Gap of a frustration-free condensate with 3 modes

N bosons with annihilators a, b, c have the Hamiltonian H/N, where H = B₁†B₁ + 2B₂†B₂ + B₃†B₃ and
B₁ = a² − ab
B₂ = ac − b²
B₃ = b² − bc
Bound the least nonzero level Δ as N → ∞.

All bounds are rounded outwards (lower ones down, upper ones up). The percentage width comes from the printed bounds.

H is a sum of positive terms hᵢⱼ, one for each pair of particles. On monomials in the creation operators it acts by differentiation, and is an integer matrix. Two particles: H = [[2,−1], [−2,1]] on a²,ab; H = [[2,−4,0], [−2,6,−1], [0,−2,1]] on ac,b²,bc; and H = 0 on any other pair. So a pair term has norm at most 7.702.

Upper bounds. A condensate φ on which every B vanishes has zero energy. Move one boson to an eigenvector of the weighted sum of ∇B∇Bᵀ/|φ|². That state is an eigenstate of H/N up to an error of order 1/√N, so each nonzero eigenvalue x is at least Δ. For example, by amplitudes a:b:c,
0:0:1 has [[2,0,0], [0,1,0], [0,0,0]], x(x − 1)(x − 2) = 0, so Δ ≤ 1.
1:1:1 has [[3,−5,2], [−5,10,−5], [2,−5,3]]/3, x(3x − 1)(x − 5) = 0, so Δ ≤ 1/3.

Lower bounds. H² sums products of pair terms that coincide (≥ 0), share one particle (T) or are disjoint (R ≥ 0). If T + tR ≥ κH for n particles and some fixed t, averaging over the n-subsets of N particles gives T + tR(n − 3)/(N − 3) ≥ κH(N − 2)/(n − 2). For large N the left side is at most H², so Δ ≥ κ/(n − 2). For n = 3, κ is the least generalized eigenvalue away from the zero mode. On the class of connected states on which H acts:
a³,a²b,a²c,ab²,abc,ac²,b³,b²c,bc²: H = [[6,−2,0,0,0,0,0,0,0], [−6,4,0,−2,0,0,0,0,0], [0,0,6,−4,−1,0,0,0,0], [0,−2,−4,8,−1,0,0,0,0], [0,0,−2,−2,4,0,−12,0,0], [0,0,0,0,0,4,0,−4,0], [0,0,0,0,−2,0,18,−2,0], [0,0,0,0,0,−4,−6,8,−2], [0,0,0,0,0,0,0,−2,2]], T = [[30,−14,0,4,0,0,0,0,0], [−42,20,8,−18,2,0,0,0,0], [0,8,24,−22,−7,0,12,0,0], [12,−18,−22,34,−1,0,12,0,0], [0,4,−14,−2,26,0,−168,16,0], [0,0,0,0,0,8,24,−16,0], [0,0,4,4,−28,8,222,−38,4], [0,0,0,0,8,−16,−114,44,−6], [0,0,0,0,0,0,12,−6,2]], 5κ⁸ − 130κ⁷ + 1029κ⁶ − 1778κ⁵ − 10949κ⁴ + 40166κ³ − 1453κ² − 105394κ + 84072 = 0, κ = −3.090
That proves nothing.

Lower bounds on Δ as n grows. Knabe's version uses only the n-particle gap ε and the pair term's norm, and the other columns are κ/(n − 2):
n | largest matrix | gap ε of H ≥ | Knabe (ε − 7.702)/(n − 2) | t = 0 | t = 1 | t = 100 | seconds
3 | 9 | 0.5044 | none | fails (≈ −3.1) | fails (≈ −3.1) | fails (≈ −3.1) | 0.01
4 | 14 | 0.829 | none | fails (≈ −1.7) | fails (≈ −1.2) | fails (≈ −0.21) | 0.01
5 | 20 | 1.114 | none | fails (≈ −1.1) | fails (≈ −0.69) | 0.173 | 0.01
7 | 35 | 1.704 | none | fails (≈ −0.62) | fails (≈ −0.27) | 0.301 | 0.02
10 | 65 | 2.67 | none | fails (≈ −0.32) | fails (≈ −0.039) | 0.3235 | 0.03
15 | 135 | 4.334 | none | fails (≈ −0.12) | 0.106 | 0.3280 | 0.08
25 | 350 | 7.666 | none | 0.0209 | 0.204 | 0.3304 | 0.9

So 0.3304 ≤ Δ ≤ 1/3, a width of 0.88% of the upper bound. A worst state (uncertified) at n = 25, t = 100 has mean composition 34:32:34%, against 33:33:33% (100% in all before rounding) for the best condensate above.